Stability against breakup of an exciton on a neutral donor with hole mass 1 and electron mass 50 in a plane

Four point charges move in a continuous plane, with H = Σ pᵢ²/2mᵢ + Σᵢ<ⱼ qᵢqⱼ/rᵢⱼ and ħ = 1. Particles 1 to 4 have charges +1, −1, −1, +1 and masses ∞, 50, 50, 1. E is the bottom of the spectrum, with identical particles symmetric in space. Labels such as 12 name groups of particles. Is there a bound state, and by how much?

All bounds are rounded outwards (lower ones down, upper ones up), with T and the required −V rounded up. Percentages come from the printed numbers and, except the first trial function's, are rounded down.

By the HVZ theorem the continuum starts at the lowest breakup into two fragments. A trial energy proves binding only against lower bounds on those. A fragment with no attraction counts as 0, and a pair with attraction −g/r and ν = 1/mᵢ + 1/mⱼ has −2g²/ν. Triples are bounded below by a verified local energy (Barta) or by their pairs. Upper bounds come from Gaussians or from their own breakups. Rounded outwards:
12, 13: g = 1, ν = 0.02, energy −100
24, 34: g = 1, ν = 1.02, energy [−1.961, −1.960]
123: [−112.768, −112.012], at least 12% below its pair 12
124, 134: [−100.196, −100.000], not shown to be below its pair 12
234: [−2.559, −2.550], at least 30% below its pair 24

The breakups, up to symmetry, are:
fragments | their charges | energy
123 + 4 | −1, +1 | [−112.768, −112.012]
12 + 34 | 0, 0 | [−101.961, −101.960]
124 + 3 | +1, −1 | [−100.196, −100.000]
234 + 1 | −1, +1 | [−2.559, −2.550]
14 + 23 | +2, −2 | 0
The lowest is 123 + 4. If the lowest breakup has oppositely charged fragments, their 1/r tail binds them. So it's enough to get below the breakups whose fragments aren't oppositely charged, which lie at or above −101.961 (12 + 34). The fragments 123 + 4 already do, so the system is bound whatever a trial function gives.

A first trial function is exp(−Σ aᵢⱼrᵢⱼ²), with a₁₂ = a₁₃ = 1600, a₂₄ = a₃₄ = 0.76 and the rest zero. Its kinetic energy is Σaν ≈ (2 × 1600 × 0.02 + 2 × 0.76 × 1.02) ≈ 65.6. Each ⟨1/r⟩ is √(2π/Ω), where Ω is the pair's resistance in a network of conductances aᵢⱼ: Ω₁₂ = Ω₁₃ = 6.249×10⁻⁴, Ω₁₄ = 0.6582, Ω₂₃ = 0.001249, Ω₂₄ = Ω₃₄ = 0.6582. The potential energy is −2 × 100.3 + 3.090 + 70.93 − 2 × 3.090 ≈ −132.8. The total, about −67.2, is 40% short of −112.768.

Sums of such Gaussians, symmetrized and with every aᵢⱼ locally optimized as a random search adds terms, under a growing cap on their widths, give in ball arithmetic the upper bounds U. Margins are relative, and rounded down.
Gaussians | U | margin below −112.768 | below −112.012 (no proof) | seconds
1 | −88.3 | −21.7% | −21.2% | 0.02
3 | −108.9 | −3.44% | −2.78% | 0.08
8 | −112.9 | 0.117% | 0.792% | 0.3
20 | −113.793 | 0.908% | 1.59% | 1.1
60 | −113.988 | 1.08% | 1.76% | 2.8
200 | −114.001 | 1.09% | 1.77% | 11

U first passes −112.768 with eight Gaussians. The system is bound, by at least 1.23. A separate splitting of H into triples gives E ≥ −117.87, so the binding energy is at most 5.86.

In the last trial state (⟨1/r⟩ is rounded so as to raise the energy, and ⟨r⟩ is uncertified):
pairs | qᵢqⱼ | ⟨1/r⟩ | ⟨r⟩ | ⟨r⟩ of the pair alone
12, 13 | −1 | 141.55 | 0.0171 | 0.0100
14 | +1 | 3.9424 | 0.503 | –
23 | +1 | 59.070 | 0.0279 | –
24, 34 | −1 | 3.9520 | 0.503 | 0.510
Its potential energy is thus V ≤ −227.99, and its kinetic energy is found to be T ≤ 2800.9/m₂ + 2800.9/m₃ + 1.9693/m₄. For other masses the same state, best dilated, gives E ≤ −V²/(4T). That proves binding if it's below each breakup whose fragments don't have opposite charges, since a 1/r tail binds any that do. For example:
change | T | E ≤ | those breakups ≥ | verdict
m₂ × 0.5 | 170.03 | −76.42 | −101.93 (13 + 24) | undecided
m₂ × 0.9 | 120.23 | −108.08 | −101.96 (13 + 24) | bound
m₂ × 1.1 | 108.92 | −119.30 | −111.97 (12 + 34) | bound
m₂ × 2 | 85.997 | −151.10 | −201.97 (12 + 34) | undecided
m₄ × 0.5 | 115.98 | −112.04 | −101.00 (12 + 34) | bound
m₄ × 0.9 | 114.23 | −113.76 | −101.77 (12 + 34) | bound
m₄ × 1.1 | 113.83 | −114.16 | −102.16 (12 + 34) | bound
m₄ × 2 | 113.03 | −114.96 | −103.85 (12 + 34) | bound
At the original masses it's enough that −V ≥ 226.78 > √(4 × 114.01 × 112.768). The repulsions add up to at most 63.02 and can only raise thresholds, so they could all be 1.9% stronger.